Seven protons and seven neutrons in the 0h11/2 shell with a delta force: bounds on the lowest I = 1, T = 0 level

Seven protons and seven neutrons occupy one j = 11/2 orbit, a finite basis of 24 states. In MeV,
H = −2 n₀ − 1.02 n₁ − 0.49 n₂ − 0.42 n₃ − 0.26 n₄ − 0.32 n₅ − 0.16 n₆ − 0.3 n₇ − 0.11 n₈ − 0.35 n₉ − 0.06 n₁₀ − 0.66 n₁₁,
where n_J counts the pairs of angular momentum J = 0, …, 11 (isospin 1 for even J, 0 for odd). The pair energies are those of an attractive contact force, scaled and rounded. Bound E, the lowest of the 140 levels with total spin I = 1 and isospin T = 0.

Bounds are rounded outwards (lower ones down, upper ones up), and the certificate's collected terms down. Gaps and percentages come from the printed numbers.

⟨H⟩ depends only on the mean n_J ≥ 0, so minimizing it under any conditions that every state obeys bounds E from below. There are 14·13/2 = 91 pairs, so E ≥ 91·(−2) = −182. Written as a sum over pairs, T² fixes Y = n₀ + n₂ + n₄ + n₆ + n₈ + n₁₀ at T(T + 1)/2 + 3·14·12/8 = 63. Likewise I² fixes X = 2 n₁ + 6 n₂ + 12 n₃ + 20 n₄ + 30 n₅ + 42 n₆ + 56 n₇ + 72 n₈ + 90 n₉ + 110 n₁₀ + 132 n₁₁ at I(I + 1) + 14·12·j(j + 1) = 2 + 6006 = 6008. These sum rules give −103.71, at n₀ ≈ 41.98, n₁₀ ≈ 21.02 and n₁₁ = 28.

The square of the rank-k multipole operator (k = 2, …, 11) can't be negative. Recoupled into pairs, it is G_k = 14 + 2 Σ R_k(J) n_J ≥ 0, with R_k(J) = −12(−1)^J{11/2 11/2 J; 11/2 11/2 k} (a 6j symbol). The isovector one (k ≥ 1) is G′_k = 42 + 2 (Σ_(J even) − 3 Σ_(J odd)) R_k(J) n_J ≥ 0. The ten holes form pairs too. In a channel of w = 2J + 1 (singlet) or 3(2J + 1) (triplet) states, reordering the operators counts h_J = n_J + w(1 − 2·14/24) ≥ 0 of them, so n₀ ≥ 1/2, n₁ ≥ 1/2, n₂ ≥ 5/2, n₃ ≥ 7/6, n₄ ≥ 9/2, n₅ ≥ 11/6, n₆ ≥ 13/2, n₇ ≥ 5/2, n₈ ≥ 17/2, n₉ ≥ 19/6, n₁₀ ≥ 21/2 and n₁₁ ≥ 23/6. The SO(5) quasi-spin Casimir gives n₀ = [(14 − v)(16 − v)/4 + t(t + 1)]/12 at seniority v and reduced isospin t. State counting allows (v, t) = (2, 0), (4, 1), (6, 2), (6, 0), (8, 1) and (10, 0), with n₀ = 7/2, 8/3, 13/6, 5/3, 7/6 and 1/2, so n₀ ≤ 7/2.

Of these 34 inequalities the minimum violates 21. Each step imposes the violated one that raises the bound most. Only the closest runners-up are named, and bounds come from the unrounded minima.
1. Imposing n₀ ≤ 7/2 gives E ≥ −46.56, at n₀ = 7/2, n₂ ≈ 40.70, n₁₀ ≈ 18.80 and n₁₁ = 28. In its place, G₅ (which was −80) would give −65.09, G′₁₁ (which was −42) would give −65.14 and G₉ (which was −70) would give −67.22.
2. G′₁₁ = 42 − (1352078 n₀ + 3432198 n₁ + 817190 n₂ + 1470942 n₃ + 245157 n₄ + 302841 n₅ + 33649 n₆ + 26565 n₇ + 1771 n₈ + 759 n₉ + 23 n₁₀ + 3 n₁₁)/676039 is −14.2 there. Imposing G′₁₁ ≥ 0 gives E ≥ −43.09, at n₀ = 7/2, n₂ ≈ 28.79, n₆ ≈ 2.38, n₈ ≈ 28.32 and n₁₁ = 28. In its place, G₃ (which was −32) would give −43.49, G₁₁ (which was −42) would give −44.22 and G₈ (which was −21) would give −44.39.
3. G′₁ = 42 − (286 n₀ − 834 n₁ + 262 n₂ − 714 n₃ + 206 n₄ − 498 n₅ + 118 n₆ − 186 n₇ − 2 n₈ + 222 n₉ − 154 n₁₀ + 726 n₁₁)/143 is −161 there. Imposing G′₁ ≥ 0 gives E ≥ −34.86, at n₀ = 7/2, n₂ ≈ 23.69, n₅ ≈ 14.15, n₈ ≈ 8.57, n₁₀ ≈ 27.23 and n₁₁ ≈ 13.85. In its place, G₁₁ (which was −28) would give −38.75.
4. G′₃ = 42 − (6006 n₀ − 14994 n₁ + 3198 n₂ − 3018 n₃ − 1058 n₄ + 7350 n₅ − 2730 n₆ + 5166 n₇ + 294 n₈ − 7074 n₉ + 2574 n₁₀ + 6534 n₁₁)/3003 is −79.2 there. Imposing G′₃ ≥ 0 gives E ≥ −33.62, at n₀ = 7/2, n₁ ≈ 4.02, n₂ ≈ 7.52, n₅ ≈ 9.03, n₆ ≈ 29.52, n₁₀ ≈ 22.46 and n₁₁ ≈ 14.95. In its place, G₁₁ (which was −20) would give −33.86.
5. G′₂ = 42 + (10010 n₀ − 27510 n₁ + 7562 n₂ − 15990 n₃ + 2690 n₄ + 210 n₅ − 2590 n₆ + 13314 n₇ − 5110 n₈ + 12090 n₉ − 550 n₁₀ − 18150 n₁₁)/5005 is −33.3 there. Imposing G′₂ ≥ 0 gives E ≥ −33.39, at n₀ = 7/2, n₁ ≈ 3.14, n₂ ≈ 11.67, n₅ ≈ 8.49, n₆ ≈ 23.17, n₉ ≈ 4.02, n₁₀ ≈ 24.65 and n₁₁ ≈ 12.34. In its place, G′₉ (which was −9.1) would give −33.43.
6. G₅ = 14 − (14586 n₀ + 8466 n₁ − 102 n₂ − 5950 n₃ − 5695 n₄ − 307 n₅ + 4953 n₆ + 4269 n₇ − 2445 n₈ − 5625 n₉ + 4851 n₁₀ − 1089 n₁₁)/7293 is −23.3 there. Imposing G₅ ≥ 0 gives E ≥ −33.21, at n₀ = 7/2, n₁ ≈ 3.69, n₂ ≈ 4.02, n₄ ≈ 20.36, n₅ ≈ 8.10, n₆ ≈ 7.93, n₉ ≈ 3.28, n₁₀ ≈ 27.19 and n₁₁ ≈ 12.93. In its place, n₃ ≥ 7/6 would give −33.24.
7. Imposing n₃ ≥ 7/6 gives E ≥ −33.08, at n₀ = 7/2, n₁ ≈ 3.15, n₂ ≈ 4.92, n₃ = 7/6, n₄ ≈ 18.78, n₅ ≈ 7.34, n₆ ≈ 8.64, n₉ ≈ 3.46, n₁₀ ≈ 27.16 and n₁₁ ≈ 12.88. In its place, n₇ ≥ 5/2 would give −33.16.
8. Imposing n₇ ≥ 5/2 gives E ≥ −33.03, at n₀ = 7/2, n₁ ≈ 3.50, n₂ ≈ 3.19, n₃ = 7/6, n₄ ≈ 21.61, n₅ ≈ 5.57, n₆ ≈ 7.54, n₇ = 5/2, n₉ ≈ 2.13, n₁₀ ≈ 27.16 and n₁₁ ≈ 13.13. In its place, n₈ ≥ 17/2 would give −33.06.
9. G₇ = 14 − (461890 n₀ + 100130 n₁ − 204782 n₂ − 132430 n₃ + 127585 n₄ + 135185 n₅ − 114855 n₆ − 107031 n₇ + 182055 n₈ − 102985 n₉ + 27775 n₁₀ − 3025 n₁₁)/230945 is −3.5 there. Imposing G₇ ≥ 0 gives E ≥ −33.01, at n₀ = 7/2, n₁ ≈ 3.15, n₂ ≈ 7.70, n₃ = 7/6, n₄ ≈ 11.51, n₅ ≈ 5.42, n₆ ≈ 8.32, n₇ = 5/2, n₈ ≈ 10.18, n₉ ≈ 3.57, n₁₀ ≈ 21.78 and n₁₁ ≈ 12.18. In its place, n₈ ≥ 17/2 would give −33.02.
10. G₃ = 14 − (6006 n₀ + 4998 n₁ + 3198 n₂ + 1006 n₃ − 1058 n₄ − 2450 n₅ − 2730 n₆ − 1722 n₇ + 294 n₈ + 2358 n₉ + 2574 n₁₀ − 2178 n₁₁)/3003 is −2.99 there. Imposing G₃ ≥ 0 gives E ≥ −32.93, at n₀ = 7/2, n₁ ≈ 3.02, n₂ ≈ 5.16, n₃ ≈ 1.99, n₄ ≈ 17.51, n₅ ≈ 4.99, n₆ ≈ 8.27, n₇ = 5/2, n₈ ≈ 3.01, n₉ ≈ 2.69, n₁₀ ≈ 25.54 and n₁₁ ≈ 12.81.
11. G′₄ = 42 + (6006 n₀ − 12978 n₁ + 1614 n₂ + 3174 n₃ − 2593 n₄ + 7035 n₅ − 525 n₆ − 4977 n₇ + 2373 n₈ − 999 n₉ − 2871 n₁₀ − 3267 n₁₁)/3003 is −5.1 there. Imposing G′₄ ≥ 0 gives E ≥ −32.82, at n₀ = 7/2, n₁ ≈ 2.96, n₂ ≈ 5.66, n₃ ≈ 1.80, n₄ ≈ 15.83, n₅ ≈ 5.20, n₆ ≈ 8.61, n₇ = 5/2, n₈ ≈ 5.03, n₉ ≈ 2.93, n₁₀ ≈ 24.37 and n₁₁ ≈ 12.62. In its place, n₈ ≥ 17/2 would give −32.82.
12. Imposing n₈ ≥ 17/2 gives E ≥ −32.74, at n₀ = 7/2, n₁ ≈ 3.01, n₂ ≈ 5.99, n₃ ≈ 1.95, n₄ ≈ 14.26, n₅ ≈ 3.77, n₆ ≈ 8.23, n₇ ≈ 4.33, n₈ = 17/2, n₉ ≈ 2.47, n₁₀ ≈ 22.51 and n₁₁ ≈ 12.46. In its place, G₄ (which was −4.6) would give −32.77.
13. Imposing n₉ ≥ 19/6 gives E ≥ −32.67, at n₀ = 7/2, n₁ ≈ 3.19, n₂ ≈ 5.62, n₃ ≈ 1.78, n₄ ≈ 14.15, n₅ ≈ 3.82, n₆ ≈ 8.95, n₇ ≈ 3.86, n₈ = 17/2, n₉ = 19/6, n₁₀ ≈ 22.28 and n₁₁ ≈ 12.19.
Now all 34 hold, and G′₁₁, G′₃, n₃ ≥ 7/6 and n₇ ≥ 5/2 are no longer tight. For a certificate, subtract the conditions with rounded multipliers, collect terms, and give all 91 pairs the lowest coefficient:
H ≥ H − 0.8925 (7/2 − n₀) − 0.07344 G′₁ − 0.04208 G′₂ − 0.1115 G₅ − 0.08137 G₇ − 0.1566 G₃ − 0.002703 G′₄ − 0.0368 h₈ − 0.09389 h₉ − 0.4367 (Y − 63) − 0.003978 (X − 6008)
≥ 39.0403 − 0.7880 n₀ − 0.7880 n₁ − 0.7880 n₂ − 0.7881 n₃ − 0.7881 n₄ − 0.7881 n₅ − 0.7881 n₆ − 0.7880 n₇ − 0.7881 n₈ − 0.7880 n₉ − 0.7880 n₁₀ − 0.7881 n₁₁
≥ 39.0403 − 91·0.7881 ≥ −32.68. The unrounded certificate, which isn't printed, proves the stronger −32.67.
Leaving out one group at a time, the linear program falls to −35.31 without the G′_k, to −33.69 without seniority, to −33.09 without the odd-rank G_k and to −32.77 without the hole pairs, and can spare the even-rank G_k.

Trial states in this sector bound E from above. One of greatest G₂, with n_J ≈ 1.42, 1.74, 7.80, 3.33, 9.97, 3.67, 11.53, 3.92, 11.90, 5.21, 20.37, 10.14, gives E ≤ −27.67. The best I = 1, T = 0 vector in 27,987 determinants (9.9 s), with n_J ≈ 3.23, 2.21, 5.05, 2.54, 8.45, 3.74, 11.74, 4.88, 15.19, 6.11, 19.34, 8.51, gives E ≤ −29.57. The best vector's excess of 3.11 MeV over −32.68 comes from the certificate's terms (multiplier times value in the unrounded state), led by 0.07344·17.8 for G′₁ (42%), 0.04208·13.7 for G′₂ (19%), 0.09389·2.94 for h₉ (9%), 0.0368·6.69 for h₈ (8%) and 0.8925·0.274 for (7/2 − n₀) (8%).

For O of the form a†a†a† (T1) or a†a†a (T2), the three-body terms of O†O + OO† ≥ 0 cancel, which leaves 61 matrix conditions on the n_J, of size ≤ 12. Step 13 violates 38, above all T2 at rank 7/2 and isospin 1/2. That one implies −4 n₀ − 23 n₁ + 13 n₂ + 10 n₃ + 11 n₄ + 8 n₅ + 3 n₆ − 4 n₇ + 18 n₈ + 81 n₉ − 25 n₁₀ − 24 n₁₁ ≥ 0, where step 13 has −239, and this cut alone gives −32.41. With all 61, a minimum (uncertified) has n_J ≈ 3.50, 1.98, 6.13, 2.58, 9.52, 3.53, 11.27, 4.13, 13.24, 5.47, 19.35, 10.32.
conditions | E ≥ | gap | time
sum rules | −103.71 | 1412% | <1 ms
linear program | −32.67 | 59% | 7 ms
+ T1 | −32.37 | 53% | 50 ms
+ T2 | −31.10 | 29% | 0.1 s
Gaps to the upper bound are shares of the 5.25 MeV of binding below −24.32, the mean energy of all T = 0 states. So −31.10 ≤ E ≤ −29.57 MeV, with the lower bound from the T2 row, whose own certificate isn't printed.

Adding ⟨H⟩ ≤ −29.57 and extremizing each n_J encloses its mean in the true lowest state.
J | linear program | + T1, T2
0 | 1.07 to 3.50 | 2.22 to 3.50
1 | 0.50 to 5.09 | 0.79 to 3.27
2 | 2.50 to 11.71 | 3.46 to 8.08
3 | 1.16 to 7.42 | 1.39 to 4.50
4 | 4.50 to 17.86 | 4.66 to 13.54
5 | 1.83 to 8.63 | 2.16 to 5.84
6 | 6.50 to 18.61 | 9.59 to 14.64
7 | 2.50 to 11.16 | 2.89 to 7.48
8 | 8.50 to 27.67 | 10.85 to 23.24
9 | 3.16 to 11.45 | 4.46 to 8.84
10 | 10.67 to 24.55 | 13.44 to 21.23
11 | 6.72 to 12.38 | 7.53 to 10.65
An average state of this isospin has n₀ = 21/22, so the lowest one has at least 2.3 times as many J = 0 pairs.